Spectral gap of a quantum graph with 14 vertices and 19 wires

The wires are AB, CH, DF, EH, EL, GJ, IJ, JN of length 1; AC, AK, BC, DE, FG, FI, GK, HM, IK of length 2; BK, CD of length 4. The Hamiltonian is −d²/dx², with ψ continuous and outgoing slopes that add up to zero at each vertex, so λ₁ = 0. Bound the gap λ₂. Does an extra wire raise it or lower it?

Bounds are rounded outwards (lower ones down, upper ones up). Percentages and ratios come from the printed bounds.

Cutting EL, HM or JN disconnects the graph, so rearrangement compares it only with an interval of the same length 34 (Nicaise): λ₂ ≥ π²/1156 ≥ 0.00853.

From above, take ψ linear on each wire, with A = 1, B = 2, C = 6, D = 2, E = 8, F = −4, G = −8, H = 9, I = −8, J = −9, K = −6, L = 9, M = 12, N = −10.

wire | ℓ | ∫ψ′² | ∫ψ | ∫ψ²
AB | 1 | 1 | 3/2 | 7/3
AC | 2 | 25/2 | 7 | 86/3
AK | 2 | 49/2 | −5 | 62/3
BC | 2 | 8 | 8 | 104/3
BK | 4 | 16 | −8 | 112/3
CD | 4 | 4 | 16 | 208/3
CH | 1 | 9 | 15/2 | 57
DE | 2 | 18 | 10 | 56
DF | 1 | 36 | −1 | 4
EH | 1 | 1 | 17/2 | 217/3
EL | 1 | 1 | 17/2 | 217/3
FG | 2 | 8 | −12 | 224/3
FI | 2 | 8 | −12 | 224/3
GJ | 1 | 1 | −17/2 | 217/3
GK | 2 | 2 | −14 | 296/3
HM | 2 | 9/2 | 21 | 222
IJ | 1 | 1 | −17/2 | 217/3
IK | 2 | 2 | −14 | 296/3
JN | 1 | 1 | −19/2 | 271/3
all | 34 | 317/2 | −9/2 | 3775/3

With its mean removed, λ₂ ≤ (317/2)/(3775/3 − (−9/2)²/34) = 64668/513157 ≤ 0.1261.

On all such functions, ∫ψ′² − 0.123∫ψ² has the diagonal (1.795, 1.463, 1.881, 1.463, 2.336, 1.795, 1.795, 2.336, 1.795, 2.877, 1.34, 0.959, 0.418, 0.959) and the off-diagonals −1.0205 for ℓ = 1, −0.541 for ℓ = 2 and −0.332 for ℓ = 4. Of its pivots 1.80, 0.883, 0.902, 1.34, 2.12, 0.938, 1.48, 0.088, −0.048, 90.6, 15.1, 0.374, 0.207, 0.025, one is negative, so these functions' gap exceeds 0.123. The rest of a general ψ vanishes at the vertices, adds its energy without a cross term, and costs at least π²/16. By Cauchy–Schwarz, 1/λ₂ ≤ 1/0.123 + 16/π², so λ₂ ≥ 0.1025. Dividing the wires into equal elements, the same two arguments give:

length | nodes | lower | upper | width/upper | time
1 | 29 | 0.1200 | 0.1215 | 1.2% | 1 ms
1/2 | 63 | 0.12021 | 0.12059 | 0.32% | 3 ms
1/4 | 131 | 0.120263 | 0.120356 | 0.077% | 10 ms
1/8 | 267 | 0.120276 | 0.120299 | 0.019% | 60 ms

On a wire of length ℓ, a solution of energy k² is fixed by its end values, which allows an exact count. The number of levels below k² is Σ⌊kℓ/π⌋ plus the number of negative Gaussian pivots of the vertex matrix with diagonal Σ cot kℓ and off-diagonals −1/sin kℓ.

Here every kℓ is below π, so only the pivots count.

k | pivots, A to N | count
0.34681 | 5.17, 2.48, 2.46, 3.73, 6.08, 2.60, 4.23, −0.429, 7.47, 7.01, 21.2, 1.04, 0.554, 0.00012 | 1
0.34682 | 5.17, 2.48, 2.46, 3.73, 6.08, 2.60, 4.23, −0.430, 7.47, 7.01, 21.2, 1.04, 0.554, −0.00017 | 2

The count alone gives 0.1202771 ≤ λ₂ ≤ 0.1202842, and its lower bound is 14 times the first one.

An extra wire adds both a connection and some length. The same count is repeated for four of the 91 pairs of vertices, starting where the trial ψ differs most.

added | ℓ | trial ψ at its vertices | new λ₂ ≥ | new λ₂ ≤ | change of midpoint
MN | 1 | 12, −10 | 0.17727 | 0.17728 | +47%
MN | 3 | 12, −10 | 0.16265 | 0.16266 | +35%
MN | 8 | 12, −10 | 0.081691 | 0.081692 | −32%
FL | 1 | −4, 9 | 0.15318 | 0.15319 | +27%
FL | 3 | −4, 9 | 0.13879 | 0.13880 | +15%
FL | 8 | −4, 9 | 0.091937 | 0.091938 | −24%
BL | 1 | 2, 9 | 0.12329 | 0.12330 | +2.5%
BL | 3 | 2, 9 | 0.11645 | 0.11646 | −3.2%
BL | 8 | 2, 9 | 0.086651 | 0.086652 | −28%
GN | 1 | −8, −10 | 0.11452 | 0.11453 | −4.8%
GN | 3 | −8, −10 | 0.10047 | 0.10048 | −16%
GN | 8 | −8, −10 | 0.066044 | 0.066046 | −45%

Among these, the largest rise is 47%, for MN of length 1, and the largest fall is 45%, for GN of length 8.